Ground state of 6 logarithmic charges on the interval (−1, 1) beside 3 fixed charges

6 classical unit charges move on the interval (−1, 1), with the pair energy −ln|x − x′|. Each also has the energy U(x) = −2 ln|x + 1| − 5 ln|x| − 5 ln|x − 1|, from a charge 2 fixed at −1, a charge 5 fixed at 0 and a charge 5 fixed at 1. Find the lowest energy E₀, and how many charges lie on each side of 0.

Bounds, including the cost of any other n, are rounded outwards (lower ones down, upper ones up). Gaps come from the printed bounds.

With the order fixed, and the number n of charges left of 0, every term is convex, so the energy lies above its tangent plane and a stationary point is that sector's minimum. Following Stieltjes, let y = Π(x − x_i). The force on x_i from the other mobile charges is y″/(2y′), and must equal U′ = −2/(x + 1) − 5/x − 5/(x − 1). So (x³ − x)y″ + (24x² + 6x − 10)y′ vanishes at all 6 zeros of y, and is a multiple of y. The leading power fixes the factor as 174x + λ, with λ still free.

Moving 174xy to the left leaves a tridiagonal eigenvalue problem for λ:
1 ↦ −174x
x ↦ −150x² + 6x − 10
x² ↦ −124x³ + 12x² − 22x
x³ ↦ −96x⁴ + 18x³ − 36x²
x⁴ ↦ −66x⁵ + 24x⁴ − 52x³
x⁵ ↦ −34x⁶ + 30x⁵ − 70x⁴
x⁶ ↦ 36x⁶ − 90x⁵
The leading minors of λ minus this matrix, by the three-term recursion, are
λ
λ² − 6λ − 1740
λ³ − 18λ² − 4968λ + 20880
λ⁴ − 36λ³ − 9108λ² + 137088λ + 7391520
λ⁵ − 60λ⁴ − 13236λ³ + 445536λ² + 28901664λ − 281629440
λ⁶ − 90λ⁵ − 16056λ⁴ + 1008936λ³ + 57614544λ² − 1782025920λ − 25699939200
λ⁷ − 126λ⁶ − 15876λ⁵ + 1770552λ⁴ + 61795008λ³ − 5219489664λ² − 49986097920λ + 1786983897600

The last has 7 real roots. Each gives a y with a different n, as isolating its zeros in interval arithmetic shows, so every sector is covered. Σx and E use the unrounded zeros.
λ | Σx | zeros | n | E, at least
−101.023 | −4.03 | −0.94, −0.862, −0.76, −0.636, −0.495, −0.337 | 6 | 36.5966
−61.73 | −2.874 | −0.932, −0.843, −0.726, −0.582, −0.411, 0.62 | 5 | 31.1572
−22.996 | −1.735 | −0.922, −0.818, −0.679, −0.501, 0.492, 0.692 | 4 | 29.757665
16.011 | −0.588 | −0.907, −0.781, −0.604, 0.394, 0.573, 0.737 | 3 | 32.2459
56.087 | 0.591 | −0.884, −0.717, 0.318, 0.477, 0.628, 0.769 | 2 | 38.6538
97.864 | 1.82 | −0.839, 0.259, 0.4, 0.537, 0.669, 0.794 | 1 | 49.1597
141.787 | 3.111 | 0.214, 0.337, 0.46, 0.583, 0.702, 0.815 | 0 | 64.1087
Each sector attains its E, so 29.757665 ≤ E₀ ≤ 29.757666, with n = 4. Any other n costs at least 1.3 more. For n = 4, y ≈ x⁶ + 1.735x⁵ + 0.02967x⁴ − 1.251x³ − 0.4259x² + 0.2008x + 0.08732.

Cluster bounds, for comparison. Averaging over all subsets of m charges, E is 30/(m(m − 1)) times the mean energy of a subset in the weaker field tU, with t = (m − 1)/5. The same equation gives a subset's minimum. The last column is the gap per pair, relative to the unit coupling.
m | t | best positions | minimum | factor | lower bound | gap
2 | 1/5 | −0.836, 0.612 | 1.17129 | 15 | 17.569 | 81%
3 | 2/5 | −0.892, −0.599, 0.617 | 4.67239 | 5 | 23.361 | 43%
4 | 3/5 | −0.913, −0.744, −0.499, 0.619 | 10.78545 | 5/2 | 26.963 | 19%
5 | 4/5 | −0.91, −0.767, −0.562, 0.473, 0.698 | 19.33086 | 3/2 | 28.996 | 5.1%